The best shape of cluster for the Hubbard model on a two-dimensional net with four-rings, 10-rings and four sites per cell at n = 1

Spin-½ electrons move on an infinite two-dimensional lattice with sites A, B, C and D in each cell. Each cell's bonds, with the far end's cell offset in brackets, are of three types:
  α: A–D, C–B(1,1)
  β: B–C, D–A(1,0)
  γ: C–D, B–A(1,0)
Each site has three bonds.

  H = −Σ_bonds t T_ij + Σ_sites (U/2) q_i²,

with T_ij = Σ_σ (c†_iσ c_jσ + h.c.) and q_i = n_i − 1. Here t = 1 and U = 6. There is n = 1 electron per site, and e is the ground-state energy per site.

Which of these clusters of six sites gives the highest lower bound on e? Sites are named by position, so B10 is site B of cell (1,0).
  (a) B00 C00 B11 C11 B22 A32
  (b) B00 C00 A10 D10 B11 A20
  (c) A00 B00 C00 D00 B11 C11
  (d) A00 C00 D00 A10 D10 B11
  (e) B00 C00 D00 B11 D11 A21
  (f) B00 C00 D00 A10 D10 A20
  (g) B00 C00 D00 A10 C10 D10
  (h) B00 C00 D00 A10 D10 B11
  (i) A00 B00 C00 D00 A10 B11

Bounds are rounded outwards (lower ones down, upper ones up). Gaps come from the printed numbers.

Averaging a ground state over the lattice's symmetries keeps its energy and gives equivalent terms equal means. All sites are equivalent. So if a cluster operator h has the same total coefficient, for each type of term, as one cell of H, then 4e = ⟨h⟩, which is at least the lowest level λ of h over all sectors of particle number and Sᶻ. Particle–hole symmetry makes a chemical potential unnecessary. A cluster's means refer to the lowest state of h, or to a mixture if there are several. A cell has two α bonds, two β bonds and two γ bonds, so with the sites numbered as listed, equal weights are:
cluster | bonds | shape | weight of a bond (α, β, γ) | of a site
(a) | α 23 45, β 12 34, γ 56 | path | 1, 1, 2 | 2/3
(b) | α 25 34, β 12 46, γ 13 | path | 1, 1, 2 | 2/3
(c) | α 14 35, β 23 56, γ 34 | tree | 1, 1, 2 | 2/3
(d) | α 13 26 45, β 34, γ 23 | tree | 2/3, 2, 2 | 2/3
(e) | α 24, β 12 56, γ 23 46 | tree | 2, 1, 1 | 2/3
(f) | α 45, β 12 34 56, γ 14 23 | 4-ring, two dangling sites | 2, 2/3, 1 | 2/3
(g) | α 46, β 12 34, γ 14 23 56 | 4-ring, two dangling sites | 2, 1, 2/3 | 2/3
(h) | α 26 45, β 12 34, γ 14 23 | 4-ring, two dangling sites | 1, 1, 1 | 2/3
(i) | α 14 36, β 23 45, γ 25 34 | 4-ring, two dangling sites | 1, 1, 1 | 2/3

Upper bounds come from trial states. Uncorrelated sites, filled at random so as to minimize just the on-site terms, have energy 0. A Hartree–Fock state (local spins up to 0.43, hardly any net spin) gives e ≤ −0.4660. Separate strips holding 17/18 of the bonds, in matrix-product states of bond dimension 120, give e ≤ −0.5019. A gap is the distance from a lower bound to −0.5019, relative to the energy 0.5019 gained over the uncorrelated sites.

N lists the particle numbers in one optimal mixture, with uncertified probabilities.
cluster | equal weights | optimized weights | gap | N | seconds
(a) | −1.1646 | −1.1064 | 120% | 5 (0.016), 6 (0.968), 7 (0.016) | 0.4
(b) | −1.1482 | −0.9175 | 83% | 6 | 0.4
(c) | −1.0425 | −0.7545 | 50% | 5 (0.10), 6 (0.80), 7 (0.10) | 0.6
(d) | −1.0614 | −0.7538 | 50% | 5 (0.10), 6 (0.81), 7 (0.09) | 0.6
(e) | −1.0144 | −0.7632 | 52% | 5 (0.04), 6 (0.92), 7 (0.04) | 0.6
(f) | −0.9787 | −0.7137 | 42% | 5 (0.06), 6 (0.88), 7 (0.06) | 0.6
(g) | −0.9787 | −0.7137 | 42% | 5 (0.06), 6 (0.88), 7 (0.06) | 0.6
(h) | −0.7716 | −0.6859 | 37% | 6 | 0.2
(i) | −0.8275 | −0.6945 | 38% | 6 | 0.3

Cluster (h) is best either way. Here a cluster with more bonds always gives the better optimized bound. Reweighting helps (d) most, by 0.3076.

The weights of (a) round to
  h = −0.59 T_23 − 1.41 T_45 − 0.04 T_12 − 1.96 T_34 − 2 T_56 − 0.03 q_1² + 0.14 q_2² + 2.63 q_3² + 3.38 q_4² + 4.94 q_5² + 0.94 q_6².
With 0, 1, 2, … electrons the lowest levels are about 12.00, 5.44, 0.39, −2.36, −4.28, −4.424, −4.426, −4.424, −4.28, −2.36, 0.39, 5.44, 12.00. The proved minimum gives e ≥ −4.4256/4 = −1.1064.

The weights of (i) round to
  h = −2(T_14 + T_36)/2 − 2(T_23 + T_45)/2 − 0.25 T_25 − 1.75 T_34 + 0.68(q_1² + q_6²)/2 + 1.15(q_2² + q_5²)/2 + 10.17(q_3² + q_4²)/2.
The levels are about 12.00, 4.86, −0.10, −1.13, −2.05, −2.48, −2.778, −2.48, −2.05, −1.13, −0.10, 4.86, 12.00. The proved minimum gives e ≥ −2.7779/4 ≥ −0.6945.

For (h), h is the sum over rows of the coefficient times the average of the operators.
operators | equal share | mean at equal shares (uncertified) | optimized coefficient, rounded
q_i², total 12:
  q_1², q_3² | 1/3 | 0.15 | 1.47
  q_2², q_4² | 1/3 | 0.23 | 9.8
  q_5², q_6² | 1/3 | 0.12 | 0.73
The terms that leave no choice add −2(T_26 + T_45)/2 − 2(T_12 + T_34)/2 − 2(T_14 + T_23)/2.
The levels are about 12.00, 6.14, 0.85, −1.02, −1.98, −2.48, −2.743, −2.48, −1.98, −1.02, 0.85, 6.14, 12.00. The proved minimum gives e ≥ −2.7434/4 ≥ −0.6859. Equal weights let ⟨q_2²⟩ exceed ⟨q_5²⟩ by 0.11, and the optimum brings both to about 0.18.

The gap 0.1840 of (h) splits among the terms of H by the difference of their uncertified means:
term | coefficient per site | mean in the bound | in the best trial state | part of the gap
T_ij on α bonds | −0.5 | 1.076 | 0.502 | 0.287
T_ij on β bonds | −0.5 | 0.677 | 0.611 | 0.033
T_ij on γ bonds | −0.5 | 0.677 | 0.643 | 0.017
q_i² | 3 | 0.177 | 0.126 | −0.153

Two shapes can share H, each adding its own λ. Pairing (h) with (i) gives −0.6858, and pairing it with (a), (b), (c), (d), (e), (f) or (g) gains nothing at this precision.

Result: −0.6858 ≤ e ≤ −0.5019, a gap of 37%. The lower bound comes from pairing (h) with (i), by a separate certificate that is not shown. The best mean-field energy found, −0.4660, is too high by 0.0359 to 0.2198.

With U tripled, the optimized bounds become (a) −0.4590, (b) −0.3503, (c) −0.2535, (d) −0.2531, (e) −0.2587, (f) −0.2486, (g) −0.2486, (h) −0.2391 and (i) −0.2361, so now (i) is best.